Weighted cluster bounds for the site-dependent Hubbard model on the dimerized chain at n = 5/8

Spin-½ electrons move on an infinite one-dimensional lattice with sites A and B in each cell. Each cell's bonds, with the far end's cell offset in brackets, are of two types:
  α (strong): A–B, with t = 1
  β (weak): B–A(1), with t = 0.8
Each site has two bonds.

  H = −Σ_bonds t T_ij + Σ_sites U d_i,

with T_ij = Σ_σ (c†_iσ c_jσ + h.c.), n_i = n_i↑ + n_i↓ and d_i = n_i↑ n_i↓. Here U = −2 on A; U = 4 on B. There are n = 5/8 electrons per site, or 5/4 per cell, and e is the ground-state energy per site. How well do clusters of 2 to 8 sites, and stars, bound e from below?

Bounds are rounded outwards (lower ones down, upper ones up), and levels are rounded down unless marked “about”. Unless stated otherwise, gaps and percentages come from the printed numbers.

Single bonds. Sharing each site's terms equally among its bonds writes H − μ Σ n_i, with μ = −1.9, as a sum of two-site operators h.
  α, 1 per cell (1 = A, 2 = B): h = −T_12 − d_1 + 2 d_2 + 0.95(n_1 + n_2). Its covalent and two ionic singlets form [[1.9, −√2, −√2], [−√2, 0.9, 0], [−√2, 0, 3.9]]. With N = 0 to 4 electrons the lowest levels are 0, −0.05, −0.2775, 3.35 − 0.5√13 ≥ 1.5472 and 4.8.
  β, 1 per cell (1 = B, 2 = A): h = −0.8 T_12 + 2 d_1 − d_2 + 0.95(n_1 + n_2). Its covalent and two ionic singlets form [[1.9, −0.8√2, −0.8√2], [−0.8√2, 3.9, 0], [−0.8√2, 0, 0.9]]. The levels are 0, 0.15, 0.0540, 1.65 and 4.8.
A cell has ⟨Σ n_i⟩ = 1.25, so e ≥ [−0.2775 + 0 − 1.9 × 1.25]/2 ≥ −1.3263.

Stars. Give each site its own terms, with μ = −1, and half of each of its bonds. Its neighbours then enter through a single orbital 2, with hopping ½√(Σt²).
  A: Σt² = 1² + 0.8², so h = −√0.41 T_12 − 2 d_1 + n_1, with lowest levels 0, 0.5 − 0.1√66 ≥ −0.3125, 0.5 − 0.3√21 ≥ −0.8748, 0.5 − 0.1√66 ≥ −0.3125 and 0 for N = 0 to 4.
  B: Σt² = 1² + 0.8², so h = −√0.41 T_12 + 4 d_1 + n_1, with lowest levels 0, 0.5 − 0.1√66 ≥ −0.3125, −0.5682, 3.5 − 0.3√74 ≥ 0.9193 and 6 for N = 0 to 4.
So e ≥ [−0.8748 − 0.5682 − 1 × 1.25]/2 = −1.3465.

Upper bounds come from trial states. Uncorrelated sites, filled at random so as to minimize just the on-site terms, have energy −0.625. A BCS state (on-site pair amplitudes up to 0.33) gives e ≤ −1.0384. Matrix-product states of bond dimension 16, 40 and 100 give e ≤ −1.0707, −1.0721 and −1.0723. A gap is the distance from a lower bound to −1.0723, relative to the energy −0.625 + 1.0723 = 0.4473 gained over the uncorrelated sites.

Anderson's clusters. Averaging a ground state over the lattice's symmetries keeps its energy and gives equivalent terms equal means. So if a cluster operator h has the same total coefficient, for each type of term, as one cell of H − μ Σ n_i, then 2e − 1.25μ = ⟨h⟩, which is at least the lowest level λ of h over all sectors of particle number and Sᶻ. Each bound has its own best μ, and a cluster's means refer to a mixture of the lowest states of h with the right density. The table gives the lower bound on e when each total is shared equally, and when the shares are optimized. Sites are named by position, so B1 is site B of cell 1.
row | sites | bonds | largest sector | equal weights | optimized | gap | seconds
(a) | A0 B0 A1 | 1α 1β | 9 | −1.2126 | −1.1983 | 28% | <0.1
(b) | A0 B0 A1 B1 | 2α 1β | 36 | −1.2592 | −1.1309 | 13% | 0.1
(c) | A0 B0 A1 B1 A2 | 2α 2β | 100 | −1.1477 | −1.1097 | 8.4% | 0.2
(d) | A0 B0 A1 B1 A2 B2 | 3α 2β | 400 | −1.1783 | −1.1014 | 6.5% | 0.7
(e) | A0 B0 A1 B1 A2 B2 A3 | 3α 3β | 1225 | −1.1367 | −1.0917 | 4.3% | 2
(f) | A0 B0 A1 B1 A2 B2 A3 B3 | 4α 3β | 4900 | −1.1393 | −1.0863 | 3.1% | 29
With equal weights (b), (d) and (f) each lose to some smaller cluster. Optimized, (b) with 4 sites beats every equal-weight row.

Number the sites as listed, from 1. Row (a) has bonds α 12, β 23. Its optimized weights, at μ = −1.215, round to
  h = −T_12 − 0.8 T_23 − 1.181 d_1 − 0.819 d_3 + 4 d_2 + 0.754 n_1 + 0.461 n_3 + 1.215 n_2.
With 0, 1, 2, … electrons the lowest levels are about 0.00, −0.40, −0.878, −0.62, −0.877, 1.37, 6.86. The proved minimum gives e ≥ [−0.8777 − 1.215 × 1.25]/2 ≥ −1.1983.

Row (c) has bonds α 12 34, β 23 45. Its optimized weights, at μ = −1.47, round to
  h = −0.42 T_12 − 0.58 T_34 − 0.53 T_23 − 0.27 T_45 − 0.3 d_1 − 1.65 d_3 − 0.05 d_5 + 2.12 d_2 + 1.88 d_4 + 0.27 n_1 + 1.1 n_3 + 0.1 n_5 + 0.76 n_2 + 0.71 n_4.
The levels are about 0.00, −0.14, −0.378, −0.359, −0.384, −0.26, −0.23, 0.80, 2.12, 4.84, 7.88. The proved minimum gives e ≥ [−0.3837 − 1.47 × 1.25]/2 = −1.1106. A separate certificate, not shown, has less rounded coefficients, and its own minimum over all particle numbers gives −1.1097.

Row (d) has bonds α 12 34 56, β 23 45. Its optimized weights, at μ = −1.496, round to
  h = −0.274 T_12 − 0.62 T_34 − 0.106 T_56 − 0.385 T_23 − 0.415 T_45 − 0.223 d_1 − 1.242 d_3 − 0.535 d_5 + 1.479 d_2 + 2.179 d_4 + 0.342 d_6 + 0.208 n_1 + 0.883 n_3 + 0.405 n_5 + 0.549 n_2 + 0.907 n_4 + 0.04 n_6.
The levels are about 0.00, −0.10, −0.333, −0.333, −0.333, −0.27, −0.20, −0.08, 0.32, 1.17, 2.59, 4.74, 7.98. The proved minimum gives e ≥ [−0.3333 − 1.496 × 1.25]/2 ≥ −1.1017. A separate certificate with less rounded coefficients gives −1.1014.

Row (e) has bonds α 12 34 56, β 23 45 67. In its certificate, at μ = −1.4, h is the sum over rows of the coefficient times the average of the operators.
operators | equal share | mean at equal shares (uncertified) | optimized coefficient, rounded
T_ij on α bonds, total −1:
  T_12 | 1/3 | 0.79 | −0.18
  T_34 | 1/3 | 1.01 | −0.53
  T_56 | 1/3 | 1.30 | −0.29
T_ij on β bonds, total −0.8:
  T_23 | 1/3 | 1.04 | −0.27
  T_45 | 1/3 | 0.82 | −0.42
  T_67 | 1/3 | 0.40 | −0.11
d_i on A, total −2:
  d_1 | 1/4 | 0.32 | −0.1
  d_3 | 1/4 | 0.51 | −0.99
  d_5 | 1/4 | 0.51 | −0.9
  d_7 | 1/4 | 0.03 | −0.01
d_i on B, total 4:
  d_2 | 1/3 | 0.01 | 0.98
  d_4 | 1/3 | 0.01 | 2.12
  d_6 | 1/3 | 0.01 | 0.9
n_i on A, total 1.4:
  n_1 | 1/4 | 0.82 | 0.1
  n_3 | 1/4 | 1.36 | 0.68
  n_5 | 1/4 | 1.39 | 0.6
  n_7 | 1/4 | 0.16 | 0.02
n_i on B, total 1.4:
  n_2 | 1/3 | 0.32 | 0.34
  n_4 | 1/3 | 0.32 | 0.74
  n_6 | 1/3 | 0.33 | 0.32
The levels are about 0.00, −0.12, −0.35, −0.387, −0.435, −0.426, −0.432, −0.37, −0.36, 0.13, 0.69, 1.84, 3.15, 4.60, 7.60. The proved minimum gives e ≥ [−0.4351 − 1.4 × 1.25]/2 ≥ −1.0926. A separate certificate with less rounded coefficients gives −1.0917. Equal weights let ⟨n_5⟩ exceed ⟨n_7⟩ by 1.23, and the optimum brings both to about 0.92.

Reweighting (e) gains 0.0450, or 70% of its gap at equal weights. By the unrounded bounds of separate runs, reweighting only n_i gives 54% of that gain, only d_i gives 41% and only T_ij gives 40%. Reweighting all but n_i gives 48%, all but d_i gives 57% and all but T_ij gives 74%.

The gap 0.0194 of (e) splits among the terms of H by the difference of their uncertified means:
term | coefficient per site | mean in the bound | in the best trial state | part of the gap
T_ij on α bonds | −0.5 | 0.9309 | 0.8996 | 0.0157
T_ij on β bonds | −0.4 | 0.8593 | 0.8104 | 0.0196
d_i on A | −1 | 0.3078 | 0.3218 | −0.0140
d_i on B | 2 | 0.0127 | 0.0117 | −0.0020
These approximate parts add up to 0.0193.

Result: −1.0863 ≤ e ≤ −1.0723, a gap of 3.1%. The lower bound comes from row (f), by a separate certificate that is not shown. The best mean-field energy found, −1.0384, is too high by 0.0339 to 0.0479.